Casimir bounds for Cr₆Cu₄ as an open chain of 10

Sites 1, 2, 4, 7, 9, 10 are Cr³⁺ (s = 3/2); sites 3, 5, 6, 8 are Cu²⁺ (s = 1/2). H = Σ J Sᵢ·Sⱼ over 9 bonds (model values, cm⁻¹):
J = 20 on 2–3, 3–4, 4–5, 6–7, 7–8, 8–9
J = −20 on 5–6
J = 8 on 1–2, 9–10
Bound E₀, the lowest of its 65,536 energies, by splitting H into solvable pieces.

Bounds are rounded outwards (lower ones down, upper ones up). Gaps, the slack and its shares come from the printed numbers.

If H is a sum of pieces, E₀ is at least the sum of their lowest eigenvalues. S(A) sums the spins on the sites A, so S(A)² = Σ s(s+1) + 2Σ Sᵢ·Sⱼ. Two such spins of sizes a and b, coupled to c (written a ⊗ b → c), have S(A)·S(B) = [c(c+1) − a(a+1) − b(b+1)]/2. Images are under (1 10)(2 9)(3 8)(4 7)(5 6).

Minimizing each bond, E₀ ≥ −2×8×(3/2)×(3/2 + 1) − 6×20×(1/2)×(3/2 + 1) − 20×(1/2)×(1/2) = −215. That would need S₂·S(1,3) = −3.75 − 1.25 = −5, below its minimum −4.5.

A star is a site with some of its neighbours. A linear program shares the couplings among stars:
  8 S₂·S(1,3) ≥ −8×(3/2)×(2 + 1) = −36; likewise S₉·S(8,10)
  12 S₃·S(2,4) ≥ −12×(1/2)×(3 + 1) = −24; likewise S₈·S(7,9)
  8 S₄·S(3,5) ≥ −8×1×(3/2 + 1) = −20; likewise S₇·S(6,8)
  12 S₄·S₅ ≥ −12×(1/2)×(3/2 + 1) = −15; likewise S₆·S₇
  −20 S₅·S₆ ≥ −20×(1/2)×(1/2) = −5
Pairs in several pieces get their full J: 12 + 8 = 20 on 2–3, 3–4, 4–5 (and pairs equivalent by symmetry). So E₀ ≥ −2×36 − 2×24 − 2×20 − 2×15 − 5 = −195.

Any state's mean energy bounds E₀ from above. A collinear state with 2, 4, 7, 9 down satisfies every bond and gives −2×18 − 6×15 − 5 = −131. In a coupled state Sᵢ acts as gᵢS(A) (projection theorem), with g = 1 at first. Joining A to B adds the energy K times the product S(A)·S(B), where K = Σ J gᵢgⱼ over the bonds between them:
  Align S(1,3) to 2: g = 1/4 for s = 1/2 and 3/4 for s = 3/2.
  Align S(8,10) to 2: g = 1/4 for s = 1/2 and 3/4 for s = 3/2.
  S₆ with S₇, 1/2 ⊗ 3/2 → 1: product (2 − 0.75 − 3.75)/2 = −1.25, K = 20, energy −25; g scales by (0.75 − 1.25)/2 = −1/4 and 5/4.
  S₄ with S₅, 3/2 ⊗ 1/2 → 1: product (2 − 3.75 − 0.75)/2 = −1.25, K = 20, energy −25; g scales by (3.75 − 1.25)/2 = 5/4 and −1/4.
  S₂ with S(4,5), 3/2 ⊗ 1 → 5/2: product (8.75 − 3.75 − 2)/2 = 1.5, K = 0, energy 0; g scales by (3.75 + 1.5)/8.75 = 3/5 and 2/5.
  S(1,3) with S(2,4,5), 2 ⊗ 5/2 → 1/2: product (0.75 − 6 − 8.75)/2 = −7, K = 8×(3/5)×(3/4) + 20×(1/4)×(3/5) + 20×(1/4)×(1/2) = 9.1, energy −63.7; g scales by (6 − 7)/0.75 = −4/3 and 7/3.
  S(6,7) with S₉, 1 ⊗ 3/2 → 5/2: product (8.75 − 2 − 3.75)/2 = 1.5, K = 0, energy 0; g scales by (2 + 1.5)/8.75 = 2/5 and 3/5.
  S(6,7,9) with S(8,10), 5/2 ⊗ 2 → 1/2: product (0.75 − 8.75 − 6)/2 = −7, K = 20×(1/4)×(1/2) + 20×(1/4)×(3/5) + 8×(3/5)×(3/4) = 9.1, energy −63.7; g scales by (8.75 − 7)/0.75 = 7/3 and −4/3.
  S(1…5) with S(6…10), 1/2 ⊗ 1/2 → 1: product (2 − 0.75 − 0.75)/2 = 0.25, K = −20×(−7/30)×(−7/30) = −49/45, energy −49/180.
So E₀ ≤ −2×25 − 2×63.7 − 49/180 < −177.67, with S = 1.

method | certified E₀ | relative gap to −183.06
9 bonds | ≥ −215.00 | 17%
+ 8 stars | ≥ −195.00 | 6.5%
+ mixtures of S(A)², S(B)², S(A)·S(B) (0.9 s) | ≥ −195.00 | 6.5%
SDP, ⟨O†O⟩ ≥ 0 for O linear in the spins (25 moments, <0.1 s) | ≥ −276.25 | 51%
SDP, O quadratic (472 moments, 0.2 s) | ≥ −183.83 | 0.42%
collinear | ≤ −131.00 | 28%
coupled | ≤ −177.67 | 2.9%
matrix-product state (37 multiplets kept, S = 1, 0.8 s) | ≤ −183.06 | 0

Uncertified ⟨Sᵢ·Sⱼ⟩, averaged over images, in the matrix-product state (coupled state in brackets): −3.45 (−3.15) on 1–2, −0.90 (−1.05) on 2–3, −1.01 (−0.88) on 3–4, −1.22 (−1.25) on 4–5, 0.13 (0.01) on 5–6. The last split's slack, −183.06 + 195 = 11.94, divides among its pieces by how far their means in that state (from unrounded correlations) exceed their minima:
piece | mean | minimum | share with images
8 S₄·S(3,5) | −17.87 | −20 | 36%
−20 S₅·S₆ | −2.5 | −5 | 21%
8 S₂·S(1,3) | −34.81 | −36 | 20%
12 S₃·S(2,4) | −22.93 | −24 | 18%
12 S₄·S₅ | −14.67 | −15 | 6%
Rounding makes the shares total 101%.